Diffusion coefficient of an exclusion process with longer or concerted jumps

Each site of an infinite chain is empty (0) or holds a particle (1). Strings of adjacent sites change at these rates:
0100 ⇌ 0010: 1 both ways
0101 ⇌ 0011: 1 both ways
1100 ⇌ 1010: 1 both ways
1101 ⇌ 1011: 2 both ways
1000 ⇌ 0001: 1 both ways
1100 ⇌ 0011: 1 both ways
In equilibrium the sites are independent, and 0, 1 have probabilities 1/3, 2/3. Particles are conserved, so there is no gap: if nothing else is conserved, hydrodynamics predicts that a wave of small wave number k relaxes at the rate Dk². Bound the Green–Kubo coefficient D.

Bounds are rounded outwards (lower ones down, upper ones up). Percentages come from the printed bounds, and the one after “at least” is rounded down.

The density is 2/3, and the particle number's variance per site is χ = 2/9. By the Varadhan–Spohn formula, Dχ is the infimum of ΣPc(d + δG)². The sum is over the forward moves, of probability P, rate c and particle displacement d, and δG is the change in any weighted count G of local patterns. G = 0 gives Dχ ≤ (2/81) + (4/81) + (4/81) + (8/81)(2) + (2/81)(9) + (4/81)(16) = 4/3, so D ≤ 6.

Upper bounds. Let N count a pattern, with * for any site. Scaling one count optimally removes b²/A, where b = ΣPc·d·δG and A = ΣPc·δG². For G = N(1*11) − N(11*1), the flux Pc splits by (d, δG) as (1, −1): 320/6561, (1, 0): 1370/6561, (1, 1): 368/6561, (1, 2): 16/2187, (3, −2): 32/59049, (3, −1): 304/59049, (3, 0): 262/19683, (3, 1): 304/59049, (3, 2): 32/59049, (4, −2): 16/6561, (4, −1): 112/6561, (4, 0): 196/6561. The distinct gains from a pattern of up to 4 sites that contains no 0, alone or less its mirror image:
G | b | A | D ≤
N(1*11) | −8/243 | 1312/6561 | 5.976
N(1*11) − N(11*1) | −16/243 | 128/729 | 5.889

Lower bounds. Take other reversible rates a, of either sign, on the same moves, such that forward minus backward rates in a window equal h(window less its last site) − h(window less its first). Then ΣPa·δG = 0 for every G, and Cauchy–Schwarz gives Dχ ≥ (ΣPad)²/Σ(Pa²/c).
With each rule padded to 4 sites, take a = 4 for 0100→0010, 1 for 0101→0011, 1 for 1100→1010, 5 for 1101→1011, 6 for 1000→0001, 7 for 1100→0011. Then h = 6[**1] + 10[*1*] − 2[*11] + 6[1**] − 3[1*1] − 2[11*] − [111], where brackets test a pattern. So Dχ ≥ (68/27)²/(136/27), and D ≥ 17/3.
With each rule padded to 6 sites, take a = 3 for 001000→000100, 5 for 001001→000101, 5 for 101000→100100, 7 for 101001→100101, 2 for 001010→000110, 1 for 001011→000111, 3 for 101010→100110, 2 for 101011→100111, 2 for 011000→010100, 3 for 011001→010101, 1 for 111000→110100, 2 for 111001→110101, 9 for 011010→010110, 8 for 011011→010111, 8 for 111010→110110, 7 for 111011→110111, 11 for 010000→000010, 10 for 010001→000011, 10 for 110000→100010, 9 for 110001→100011, 12 for 011000→000110, 12 for 011001→000111, 12 for 111000→100110, 12 for 111001→100111. Then h = 11[***1*] − [***11] + 14[**1**] + 2[**1*1] − [**11*] − 2[**111] + 11[*1***] − 2[*1**1] − 8[*1*1*] + 4[*1*11] − [*11**] − 3[*111*] − [*1111] + [1***1] − 2[1**1*] + 2[1*1**] − 2[1*1*1] + [1*111] − [11***] + 4[11*1*] − [11*11] − 2[111**] + [111*1] − [1111*]. So Dχ ≥ (1016/243)²/(368/27), and D ≥ 5.771.

Optimizing over all patterns, or all such rates, within a window:
sites | independent choices of a | D ≥ | D ≤ | seconds
2 | – | – | 6.000 | <0.01
3 | – | – | 6.000 | <0.01
4 | 4 | 5.666 | 5.889 | 0.01
5 | – | – | 5.883 | 0.03
6 | 8 | 5.778 | 5.8787 | 0.2
7 | – | – | 5.8771 | 0.6
8 | 24 | 5.855 | 5.8766 | 2
10 | 86 | 5.8699 | – | 2

So 5.8699 ≤ D ≤ 5.8766, a width of 0.11% of the upper bound. The uncorrelated estimate G = 0 is too high by at least 2.0%. With the same rates at other densities (a on 8 sites, G on 7):
density | bound from G = 0 | D ≥ | D ≤
2/11 | 9.439 | 9.381 | 9.394
2/5 | 8.240 | 8.082 | 8.113
6/7 | 3.878 | 3.830 | 3.837
18/19 | 2.721 | 2.712 | 2.714